The spin of six strongly repelling electrons on a seven-site cluster with 12 bonds

The seven sites have one orbital each, and the 12 bonds are 1–2–3–4–5–6, 1–3, 1–4, 1–5, 2–5, 2–6, 2–7 and 4–7. The Hamiltonian is H = −t Σ hᵢⱼ + U Σ nᵢ↑nᵢ↓, where hᵢⱼ = Σσ (c†ᵢσ cⱼσ + h.c.) hops along a bond. Here t = −1, so energies are in units of |t|.

This finite Hubbard model holds six electrons, and E(S) is its lowest energy with total spin S. Which spin does the ground state have at large U, and from which U on can that be proved?

Each U that suffices for the proof is rounded up, as are bounds marked ≤, and any U up to which a trial state wins is rounded down. Ratios and percentages come from the printed numbers.

The one-electron levels are −2.48399, −1.63906, −0.82653, 0, 0.34762, 0.93164 and 3.67033. The fully polarized state fills the lowest six, for an energy of −3.6703 at any U. There is one hole, and the product of the matrix elements −t is positive around every loop, so Nagaoka's theorem puts that state among the lowest at U = ∞. Let T be the hopping, P project on states with no doubly occupied site, and Q = 1 − P. At U = ∞ only PTP is left.

S | multiplets in P | in Q | lowest of T | lowest of PTP
0 | 35 | 455 | −9.8992 | −3.09917
1 | 63 | 525 | −9.0726 | −3.44761
2 | 35 | 105 | −7.0860 | −3.58251
3 | 7 | 0 | −3.6703 | −3.67033

The septet wins at U = ∞, and since that state feels no repulsion, its energy E* ≈ −3.67033 is an upper bound at every U. For another spin, let γ be the height of PTP above E*, and κ the depth of T below E*, so that Q(H − E*)Q ≥ U − κ. With B = QTP, the Schur complement shows that this spin lies above E* once U > κ + ‖B(PTP − E*)⁻¹B†‖, and more crudely once U > κ + ‖B‖²/γ. For S = 2 the crude value is about 3.4157 + 16.399/0.08782. Keeping all of QHQ gives the exact U at which the spin passes E*. Each value is rounded up and verified (0.2 s in all), and covers every larger U.

S | κ | γ | ‖B‖² | U that suffices: crude | with the resolvent | with all of QHQ
0 | 6.2289 | 0.57116 | 24.861 | 49.8 | 30.2 | 23
1 | 5.4023 | 0.22272 | 23.517 | 111 | 43.5 | 37
2 | 3.4157 | 0.08782 | 16.399 | 191 | 46.6 | 42

So the ground state is a septet for every U ≥ 42. The crude test asks for 4.5 times that, and the resolvent for 1.11 times. Trial states show where full polarization fails. Moving the top electron to the lowest orbital with its spin reversed gains 3.4156, and costs U times the double occupancy Σ⟨nᵢ↑⟩⟨nᵢ↓⟩ = 0.7589×0.0202 + 0.7057×0.2935 + 0.7340×0.1334 + 0.6598×0.2577 + 0.7100×0.1096 + 0.5119×0.0072 + 0.9197×0.1785 ≈ 0.736. A Gutzwiller factor g on the doubly occupied amplitudes trades one for the other.

g | ⟨T⟩ − E* ≤ | double occupancy ≤ | beats E* for U <
1 | −3.4156 | 0.73601 | 4.64
0.7 | −3.2354 | 0.57736 | 5.60
0.5 | −2.7177 | 0.41072 | 6.61
0.3 | −1.5599 | 0.20059 | 7.77
0.2 | −0.6879 | 0.10033 | 6.85
0.1 | 0.3175 | 0.02713 | never

The best state with one reversed spin beats E* up to U = 41.9. The threshold for full polarization therefore lies between 41.9 and 42. The table's best Gutzwiller state gets to 19% of the latter. Uncertified values of E(S) − E*, for the spins that depend on U, are:

U | S = 0 | S = 1 | S = 2
1 | −4.965 | −4.296 | −2.724
2 | −3.924 | −3.377 | −2.137
5 | −1.974 | −1.709 | −1.026
10 | −0.771 | −0.683 | −0.373
20 | −0.088 | −0.196 | −0.116
50 | 0.318 | 0.059 | 0.015
100 | 0.447 | 0.141 | 0.052

Other electron numbers N < 7 go the same way.

N | E* | other S | κ | γ | ‖B‖² | U with the resolvent | with all of QHQ
2 | −4.1231 (S = 1) | 0 | 0.8449 | 0.2612 | 15.33 | 18.6 | 13.6
3 | −5.1658 (S = 1/2) | 3/2 | −0.2162 | 0.2162 | 0.00 | 0 | 0
4 | −5.5888 (S = 0) | 1 | 1.8448 | 0.0238 | 17.76 | 261 | 257
4 | the same | 2 | −0.6392 | 0.6392 | 0.00 | 0 | 0
5 | −4.8889 (S = 1/2) | 3/2 | 2.5447 | 0.0465 | 17.80 | 127 | 123
5 | the same | 5/2 | −0.2869 | 0.2869 | 0.00 | 0 | 0